Ground-state bootstrap of a star of double wells

On the whole of ℝ⁴, with ħ = 1, H = ½(p_x² + p_y² + p_z² + p_w²) + V and
  V = −0.5(x² + y² + z² + w²) + (x⁴ + y⁴ + z⁴ + w⁴) + 0.5(xw + xy + xz).
Bound the ground energy E₀ on both sides.

Bounds, including derived ones, are rounded outwards (lower ones down, upper ones up). Widths, growth factors and percentages come from the printed numbers, and keep two significant digits.

Expanded, V = x⁴ + y⁴ + z⁴ + w⁴ − 0.5x² + 0.5xy + 0.5xz + 0.5xw − 0.5y² − 0.5z² − 0.5w². The ground state is invariant under (x, y, z, w) → (−x, −y, −z, −w), (z, w) → (w, z) and (y, z) → (z, y). The partial derivatives of V are
  V_x = 4x³ − x + 0.5y + 0.5z + 0.5w
  V_y = 4y³ + 0.5x − y
  V_z = 4z³ + 0.5x − z
  V_w = 4w³ + 0.5x − w
Stationarity, ⟨[H, O]⟩ = 0, gives
  O = xp_x: ⟨p_x²⟩ = 4⟨x⁴⟩ − ⟨x²⟩ + 0.5⟨xy⟩ + 0.5⟨xz⟩ + 0.5⟨xw⟩
  O = yp_y: ⟨p_y²⟩ = 4⟨y⁴⟩ + 0.5⟨xy⟩ − ⟨y²⟩
  O = xp_y − yp_x: −4⟨x³y⟩ + 4⟨xy³⟩ + 0.5⟨x²⟩ − 0.5⟨y²⟩ − 0.5⟨yz⟩ − 0.5⟨yw⟩ = 0
  O = xp_z − zp_x: −4⟨x³z⟩ + 4⟨xz³⟩ + 0.5⟨x²⟩ − 0.5⟨yz⟩ − 0.5⟨z²⟩ − 0.5⟨zw⟩ = 0
  O = xp_w − wp_x: −4⟨x³w⟩ + 4⟨xw³⟩ + 0.5⟨x²⟩ − 0.5⟨yw⟩ − 0.5⟨zw⟩ − 0.5⟨w²⟩ = 0
So E₀ = ⟨ε⟩, with ε = 3x⁴ + 3y⁴ + 3z⁴ + 3w⁴ − x² + xy + xz + xw − y² − z² − w².

Every state has ⟨O†O⟩ ≥ 0, and the ground state also has ⟨O†[H, O]⟩ ≥ 0, as O cannot lower its energy. For O = ∂_x + W, with a polynomial W, these are ⟨P⟩ ≥ 0 and ⟨N⟩ ≥ 0, where
  P = xV_x + W² − W_x, N = ½V_xx − 2WV_x + 0.5|∇W|², and likewise in the other variables.

From below:
  O = ∂_x + 1.1x + 0.2y + 0.2z + 0.2w: P₁ = 4x⁴ + 0.21x² + 0.94xy + 0.94xz + 0.94xw + 0.04y² + 0.08yz + 0.08yw + 0.04z² + 0.08zw + 0.04w² − 1.1
  O = ∂_y + 0.2x + y: P₂ = 4y⁴ + 0.04x² + 0.9xy − 1
  O = ∂_z + 0.2x + z: P₃ = 4z⁴ + 0.04x² + 0.9xz − 1
  O = ∂_w + 0.2x + w: P₄ = 4w⁴ + 0.04x² + 0.9xw − 1
  ε − 0.5P₁ − 0.5P₂ − 0.5P₃ − 0.5P₄ = x⁴ + y⁴ + z⁴ + w⁴ − 1.165x² + 0.08xy + 0.08xz + 0.08xw − 1.02y² − 0.04yz − 0.04yw − 1.02z² − 0.04zw − 1.02w² + 2.05
This is 0.7 plus a sum of squares, whose exact Gram matrix has size 11.
Hence E₀ ≥ 0.7.

From above:
  O = ∂_x + 2.8x + 0.1y + 0.1z + 0.1w: N₅ = −22.4x⁴ − 0.8x³y − 0.8x³z − 0.8x³w + 11.6x² − 2.6xy − 2.6xz − 2.6xw − 0.1y² − 0.2yz − 0.2yw − 0.1z² − 0.2zw − 0.1w² + 3.435
  O = ∂_y + 0.1x + 2.8y: N₆ = −0.8xy³ − 22.4y⁴ − 0.1x² − 2.6xy + 11.6y² + 3.425
  O = ∂_z + 0.1x + 2.8z: N₇ = −0.8xz³ − 22.4z⁴ − 0.1x² − 2.6xz + 11.6z² + 3.425
  O = ∂_w + 0.1x + 2.8w: N₈ = −0.8xw³ − 22.4w⁴ − 0.1x² − 2.6xw + 11.6w² + 3.425
  −ε − 0.16N₅ − 0.16N₆ − 0.16N₇ − 0.16N₈ = 0.584x⁴ + 0.128x³y + 0.128x³z + 0.128x³w + 0.128xy³ + 0.128xz³ + 0.128xw³ + 0.584y⁴ + 0.584z⁴ + 0.584w⁴ − 0.808x² − 0.168xy − 0.168xz − 0.168xw − 0.84y² + 0.032yz + 0.032yw − 0.84z² + 0.032zw − 0.84w² − 2.1936
This is −3.5 plus a sum of squares, whose exact Gram matrix has size 11.
Hence E₀ ≤ 3.5.

Give weight 1 to x, y, z and w and weight 2 to each momentum. Both conditions, for all O up to a total weight, and stationarity, for products of two such O, form a semidefinite program in the moments. Its least and greatest ⟨H⟩ bound E₀, and its duals are checked exactly. The width between the bounds is relative to the zero-point energy, E₀ − min V ≈ 2.83.

constraints | free moments | lower | upper | width | seconds
⟨V⟩ with position moments only | 15 | −0.7964 | none | — | 0.05
weight 2, without ⟨O†[H, O]⟩ ≥ 0 | 14 | 0.89 | none | — | 0.07
weight 2 (19 operators) | 14 | 0.89 | 3.41 | 0.89 | 0.1
weight 3 (55 operators) | 42 | 2.014 | 2.22 | 0.073 | 0.6
weight 4 (140 operators) | 101 | 2.03169 | 2.0368 | 0.0018 | 7

Trial states give E₀ ≤ 2.060 (Hartree product) and E₀ ≤ 2.03181 (15 oscillator states a variable). The bootstrap's upper bound passes the first at weight 4.

With constraints left out at weight 3, each bound's distance from the opposite end of the best interval, [2.03169, 2.03181], grows by the factor in brackets:

restriction | lower | upper
momenta appear in no product | 2.000 (×1.8) | 3.37 (×7.1)
no O above weight 2 mixes variables | 2.012 (×1.1) | 2.25 (×1.2)
⟨O†O⟩ only without momenta | −0.25 (×130) | 3.38 (×7.2)
⟨O†[H, O]⟩ ≥ 0 only to weight 2, stationarity kept | 0.89 (×64) | 3.41 (×7.3)
⟨O†O⟩ only to weight 2 | 0.89 (×64) | 3.41 (×7.3)

The same constraints bound other means. The further columns are uncertified.

mean of | certified at weight 3 | a loose optimum at weight 2, without ⟨O†[H, O]⟩ ≥ 0 | Hartree product state
x² | [0.312, 0.368] | 0.58 | 0.33
y² | [0.308, 0.348] | 0.53 | 0.33
xy | [−0.068, −0.020] | −0.15 | 0 within 10⁻⁴
zw | [−0.010, 0.032] | 0.053 | 0 within 10⁻⁴
x⁴ | [0.291, 0.337] | 0.33 | 0.28
p_x² | [0.795, 0.885] | 0.53 | 0.80

The variance of x is at least 0.312, so the dipole sum rule makes its polarizability at least 4 × 0.312² ≥ 0.389. A Gaussian with variances 0.31, 0.31, 0.31 and 0.31 gives E₀ ≤ 2.147, above the best upper bound by 4.1% of the zero-point energy. The harmonic approximation min V + ½Σω, with min V ≈ −0.796 and ω ≈ 1.86, 1.95, 1.95, 2.47, gives 3.319, which is provably too high.